Is the CCSD density matrix that of any state? H₂SiCHCHO with C1–C2 at 2.1 Å, (8e, 8o)

The model geometry is planar Cs, with these bond lengths in Å: C1–O 1.21; C1–C2 1.46; Si–C2 1.73; C1–H1 1.11; C2–H2 1.09; Si–H3 1.48; Si–H4 1.48. Angles: Si–C2–C1 122°, O–C1–C2 125°, H2–C2–C1 118°, H1–C1–C2 115°, H3–Si–C2 125°, H4–Si–C2 121°. Dihedrals: Si–C2–C1–O 0°, H3–Si–C2–C1 0°. From there C1–C2 is set to 2.1 Å, the pieces moving rigidly. H is the Coulomb Hamiltonian of 8 electrons in the 8 natural orbitals of a ¹A′ CASSCF/6-31G solution, with 15 inner orbitals (14 a′, 1 a″) kept full. This finite model is defined by its integrals in double precision, and its lower bounds say nothing about the continuum.

Orbitals (Cs labels; main atomic weights):
1 (a′): σ(Si–H4); H4 1s 51%, Si 3p 33%
2 (a″): π(C1–O); O 2p 59%, C1 2p 38%
3 (a′): σ(C1–C2); C2 2p 41%, C1 2p 32%
4 (a″): π(Si–C2); C2 2p 52%, Si 3p 45%
5 (a″): π*(Si–C2); Si 3p 54%, C2 2p 44%
6 (a′): σ*(C1–C2); C2 2p 35%, C1 2p 30%, C1 2s 15%
7 (a″): π*(C1–O); C1 2p 60%, O 2p 36%
8 (a′): σ*(Si–H4); H4 1s 44%, Si 3p 26%

The determinant Φ with occupations |22220000⟩ lies at −441.5504 hartree. E is H's lowest singlet eigenvalue, in millihartree (mEh) from there, and −E will be called the correlation energy. Which positivity conditions do the CCSD moments break, and does that take the CCSD energy below E?

Energy bounds are rounded outwards (lower ones down, upper ones up), and the Hartree–Fock, MP2, CCSD and CCSD(T) energies towards E. The bounds' gaps, and the percentages that follow, come from the printed numbers.

⟨H⟩ is linear in the one- and two-electron density matrices (the moments), so its minimum under conditions that every state obeys is a lower bound, here certified in interval arithmetic. The minimizing moments are called the optimum. With annihilators a, occupations n = a†a and their total N, ⟨B†B⟩ ≥ 0 for any linear combination B of monomials aa (D), a†a† (Q) or a†a (G). For aaa (T1) or a†aa (T2), the three-electron terms cancel in ⟨B†B + BB†⟩ ≥ 0. The moments are spin-invariant, and obey the sum rules ⟨X(N − 8)⟩ = ⟨XS_z⟩ = 0 for X = 1 or a†a.

Full CI (900 ¹A′ functions) gives a state Ψ with the leading weights |22220000⟩ 0.832, |22202000⟩ 0.050, |22020200⟩ 0.038, |20220020⟩ 0.034, |02220002⟩ 0.0088, |22111100⟩ 0.0084. Ψ proves E ≤ −133.390 and is numerically exact, so a lower bound's gap to that is its own slack. MP2, CCSD (iterated from the CISD amplitudes) and CCSD(T) are floating-point values for the same H, on the restricted Hartree–Fock solution that Φ relaxes to. Its HOMO–LUMO gap is 0.44 hartree. In mEh from Φ, it lies at −0.754, MP2 at −80.485, CCSD at −132.699 and CCSD(T) at −133.115.

The CCSD moments are symmetrized matrix elements between its left (Λ) and right states. They obey the sum rules and give its energy, but since the two states differ, squares need not be positive. Like the optima, they are uncertified. In this selection, n with no arrow counts both spins, and S is an orbital's spin.
rounded mean of | Ψ | CCSD | DQG+T1+T2 | DQG
n₁ | 1.975 | 1.975 | 1.975 | 1.971
n₂ | 1.906 | 1.906 | 1.905 | 1.902
n₃ | 1.897 | 1.897 | 1.895 | 1.884
n₄ | 1.864 | 1.865 | 1.863 | 1.851
n₅ | 0.135 | 0.134 | 0.136 | 0.145
n₆ | 0.103 | 0.103 | 0.105 | 0.116
n₇ | 0.095 | 0.095 | 0.096 | 0.102
n₈ | 0.025 | 0.025 | 0.025 | 0.029
a†₅↑a†₅↓a₄↓a₄↑ | −0.228 | −0.227 | −0.228 | −0.232
a†₆↑a†₆↓a₃↓a₃↑ | −0.203 | −0.202 | −0.203 | −0.214
a†₇↑a†₇↓a₂↓a₂↑ | −0.192 | −0.192 | −0.191 | −0.193
S₃·S₄ | −0.007 | −0.008 | −0.008 | −0.005
S₅·S₆ | −0.007 | −0.007 | −0.007 | −0.002

An eigenvalue is the least value of a condition's mean square over B with coefficients of norm 1. For the CCSD moments:
condition | eigenvalue | its operator B
D | −0.00059 | 0.70 a₆↓a₅↑ − 0.70 a₆↑a₅↓ + …
Q | −0.00057 | 0.70 a†₃↑a†₄↓ − 0.70 a†₃↓a†₄↑ + …
G | −0.0011 | 0.46 a†₃↑a₆↑ + 0.46 a†₃↓a₆↓ − 0.42 a†₄↑a₅↑ − 0.42 a†₄↓a₅↓ + 0.30 a†₂↑a₇↑ + …
T1 | −0.00001 | 0.66 a₇↑a₃↓a₂↑ − 0.60 a₇↓a₃↑a₂↑ + 0.24 a₇↑a₆↓a₂↑ − 0.22 a₇↑a₆↑a₂↓ + 0.14 a₇↑a₄↑a₃↓ + …
T2 | −0.0015 | 0.49 n₅↑a₄↑ + 0.48 n₅↓a₄↑ − 0.31 a†₄↓a₅↓a₅↑ − 0.27 n₄↓a₄↑ − 0.21 n₇↓a₂↑ + …

CCSD violates D, for example on orbitals 3 [σ(C1–C2)] and 6 [σ*(C1–C2)]. Take B₁ = a₃↓a₃↑ and B₂ = a₆↓a₆↑.
rounded mean of | Ψ | CCSD
B₁†B₁ = n₃↑n₃↓ | 0.94085 | 0.94079
B₂†B₂ = n₆↑n₆↓ | 0.04405 | 0.04340
B₁†B₂ = a†₃↑a†₃↓a₆↓a₆↑ | −0.20253 | −0.20240
In the last column the cross term's size exceeds the Cauchy–Schwarz limit √(0.94079×0.04340) = 0.20207. For B = 2B₁ + 9B₂, ⟨B†B⟩ = 4×0.94079 + 81×0.04340 − 36×0.20240 = −0.00784, against 0.04037 in Ψ.

CCSD violates Q, for example on orbitals 3 [σ(C1–C2)] and 6 [σ*(C1–C2)]. Take B₁ = a†₆↑a†₆↓ and B₂ = a†₃↑a†₃↓.
rounded mean of | Ψ | CCSD
B₁†B₁ = (1−n₆↑)(1−n₆↓) = 1 − n₆↑ − n₆↓ + n₆↑n₆↓ | 0.94085 | 0.94073
B₂†B₂ = (1−n₃↑)(1−n₃↓) = 1 − n₃↑ − n₃↓ + n₃↑n₃↓ | 0.04415 | 0.04349
B₁†B₂ = a₆↓a₆↑a†₃↑a†₃↓ = a†₃↑a†₃↓a₆↓a₆↑ | −0.20253 | −0.20240
In the last column the cross term's size exceeds the Cauchy–Schwarz limit √(0.94073×0.04349) = 0.20227. For B = 3B₁ + 14B₂, ⟨B†B⟩ = 9×0.94073 + 196×0.04349 − 84×0.20240 = −0.01099, against 0.10853 in Ψ.

CCSD violates G, for example on orbitals 3 [σ(C1–C2)], 4 [π(Si–C2)], 5 [π*(Si–C2)] and 6 [σ*(C1–C2)]. Take B₁ = a†₅↓a₃↓, B₂ = a†₆↓a₄↓ and B₃ = a†₃↑a₅↑.
rounded mean of | Ψ | CCSD
B₁†B₁ = n₃↓(1−n₅↓) = n₃↓ − n₃↓n₅↓ | 0.88687 | 0.88423
B₂†B₂ = n₄↓(1−n₆↓) = n₄↓ − n₄↓n₆↓ | 0.88665 | 0.88412
B₃†B₃ = (1−n₃↑)n₅↑ = n₅↑ − n₃↑n₅↑ | 0.00600 | 0.00271
B₁†B₂ = a†₃↓a₅↓a†₆↓a₄↓ = −a†₃↓a†₆↓a₅↓a₄↓ | 0.00084 | 0.00090
B₁†B₃ = a†₃↓a₅↓a†₃↑a₅↑ = a†₃↑a†₃↓a₅↓a₅↑ | −0.00947 | −0.00883
B₂†B₃ = a†₄↓a₆↓a†₃↑a₅↑ = a†₃↑a†₄↓a₆↓a₅↑ | −0.04606 | −0.04873
For B = B₁ + 4B₂ + 70B₃, the last column gives ⟨B†B⟩ = 0.88423 + 16×0.88412 + 4900×0.00271 + 8×0.00090 − 140×0.00883 − 560×0.04873 = −0.20865, against 17.36059 in Ψ.

The lower bounds L are:
conditions | L | gap over −E | seconds
DQ | −1352.683 | 914% | 0.2
DQG | −146.229 | 9.6% | 0.3
DQG+T1 | −136.573 | 2.4% | 0.8
DQG+T1+T2 | −133.943 | 0.41% | 5.8
Each comes with an identity ⟨H⟩ − L = a sum of squares, which holds for any moments that obey the sum rules. Split by condition, the certificates found give, in mEh:
certificate | moments | D | Q | G | T1 | T2 | rounding | ⟨H⟩ − L
DQ | Ψ | 570.111 | 649.181 | – | – | – | 0.001 | 1219.293
DQ | CCSD | 570.755 | 649.229 | – | – | – | 0.000 | 1219.984
DQG | Ψ | 1.397 | 1.189 | 10.252 | – | – | 0.001 | 12.839
DQG | CCSD | 1.297 | 1.207 | 11.027 | – | – | −0.001 | 13.530
DQG+T1 | Ψ | 0.239 | 0.128 | 1.414 | 1.400 | – | 0.002 | 3.183
DQG+T1 | CCSD | 0.025 | 0.057 | 2.187 | 1.606 | – | −0.001 | 3.874
DQG+T1+T2 | Ψ | 0.014 | 0.011 | 0.275 | 0.009 | 0.242 | 0.002 | 0.553
DQG+T1+T2 | CCSD | 0.007 | 0.043 | 0.600 | 0.012 | 0.581 | 0.001 | 1.244

CCSD is at least 0.691 mEh above E (about 0.52% of −E), although no state has its moments. CCSD(T) is at least 0.275 mEh above E (about 0.21% of −E). MP2 is at least 52.905 mEh above E (about 40% of −E).